Dicke model of 50 + 10 + 2 qubits with a direct dipole coupling

Qubits with Pauli matrices X, Y, Z form groups of N = 50, 10 and 2, and Σₛ sums over group s. They couple to an untruncated mode through q = a + a† and yₛ = ΣₛXᵢ/√Nₛ. In units of a's quantum,
H = a†a + 0.25Σ₁Zᵢ + 0.75Σ₂Zᵢ + 2Σ₃Zᵢ + 0.25qy₁ + 0.6qy₂ + 0.25qy₃ + 0.5y₂².
Enclose the ground energy E over all spin sectors, and ⟨q²⟩.

Bounds are rounded outwards (lower ones down, upper ones up), and product states' energies are rounded up. Gaps come from the printed numbers.

With |A|² = A†A, a†a = |a − a†|²/4 + q²/4 − 1/2, so the commuting coordinates x = (q, y₁, y₂, y₃) have the potential xᵀKx/4, with K = [1, 0.5, 1.2, 0.5; 0.5, 0, 0, 0; 1.2, 0, 2, 0; 0.5, 0, 0, 0]. The qubits' splittings are Δ = 0.5, 1.5, 4. If each group were an oscillator (Holstein–Primakoff), the squared frequencies would be the eigenvalues of diag(1, 0.5, 1.5, 4)(K + diag(0, 0.5, 1.5, 4)), so z⁴ − 22.5z³ + 107.5275z² − 67.05625z + 0.5475 = 0 and z ≈ 0.00827, 0.722, 5.70, 16.1. The unrounded roots estimate E as (Σ√z − 7)/2 − 24 ≈ −23.8314. A product state with ⟨X⟩ = 0, 0, 0, and each mode in its best Gaussian state, gives E ≤ −23.5000. Ritz's method on 1911 permutation-symmetric states about it gives E ≤ −23.8229, a gain of C ≈ 0.323.

From below, subtract |A|²/4 for one operator A on each mode and each qubit, as if the ground state were a Gaussian in x.
For a: A = (a − a†) + 0.766q + 0.5y₁ + 0.426y₂ + 0.107y₃. Its commutator leaves (0.766 − 1)/2 = −0.117.
For a qubit of group 1: A = −icY + 0.72(X − y₁/√50) + (0.342q + 0.505y₁ − 0.059y₂ − 0.008y₃)/√50. Its own X has the weight 0.72 + (0.505 − 0.72)/50 = 0.7157, so c = 0.5/0.7157 ≈ 0.69862 makes the commutator supply 0.25Z. In the sum over the group, Σ(X − y/√N)² = N − y² and its cross terms cancel, so the group costs 50(c² + 0.72²)/4 ≤ 12.5809.
For a qubit of group 2: A = −icY + 1.182(X − y₂/√10) + (0.5q − 0.102y₁ + 1.791y₂ − 0.009y₃)/√10. Its own X has the weight 1.182 + (1.791 − 1.182)/10 = 1.2429, so c = 1.5/1.2429 ≈ 1.20685, and the cost is 10(c² + 1.182²)/4 ≤ 7.1341.
For a qubit of group 3: A = −icY + 2.015(X − y₃/√2) + (0.211q − 0.025y₁ − 0.015y₂ + 2.011y₃)/√2. Its own X has the weight 2.015 + (2.011 − 2.015)/2 = 2.013, so c = 4/2.013 ≈ 1.9871, and the cost is 2(c² + 2.015²)/4 ≤ 4.0044.
Let W's rows be the linear forms in x that end each A. What is left of K is
K + diag(0, 0.72², 1.182², 2.015²) − WᵀW = [0.001759, 0.000565, 0.001527, 0.000953; 0.000565, 0.002346, −0.000898, −0.000103; 0.001527, −0.000898, 0.004261, 0.00023; 0.000953, −0.000103, 0.00023, 0.00451].
That is positive semidefinite, with the nonzero pivots 0.0018, 0.0022, 0.0020, 0.0036, so E ≥ −0.117 − 12.5809 − 7.1341 − 4.0044 = −23.8364.

With more digits, and with parts of W left out:
restriction | lower bound | gap/C | time
no x in the mode's A (adiabatic) | −24.101 | 0.86 | 20 ms
W diagonal | −25.762 | 6.0 | 20 ms
no q in the qubits' A | −24.117 | 0.91 | 20 ms
no y in the mode's A | −24.022 | 0.62 | 20 ms
no restriction | −23.8327 | 0.030 | 20 ms
The oscillator estimate lies inside the enclosure.

Re-optimized squares give H + 0.01q² ≥ −23.8 and H − 0.01q² ≥ −23.8837. Subtracting E ≤ −23.8229 and dividing shows 2.29 ≤ ⟨q²⟩ ≤ 6.08 in the ground state, where a's vacuum has 1.

With one thing changed, and C taken afresh in each row:
change | product state's ⟨X⟩ | its energy | oscillator estimate | E | gap/C
mode–qubit couplings × 0.25 | 0, 0, 0 | −23.50000 | −23.61236 | [−23.60880, −23.60817] | 0.0058
× 0.5 | 0, 0, 0 | −23.50000 | −23.63825 | [−23.63522, −23.63450] | 0.0054
× 0.75 | 0, 0, 0 | −23.50000 | −23.69064 | [−23.68881, −23.68780] | 0.0054
× 1.5 | 0.921, 0.952, 0.829 | −36.086 | unstable | [−36.239, −36.115] | 4.3
× 2 | 0.976, 0.989, 0.941 | −62.2056 | unstable | [−62.2946, −62.2146] | 8.9
each N × 4 | 0, 0, 0 | −95.5000 | −95.8314 | [−95.8316, −95.8260] | 0.017
each N × 20 | 0, 0, 0 | −479.5000 | −479.8314 | [−479.8315, −479.8270] | 0.014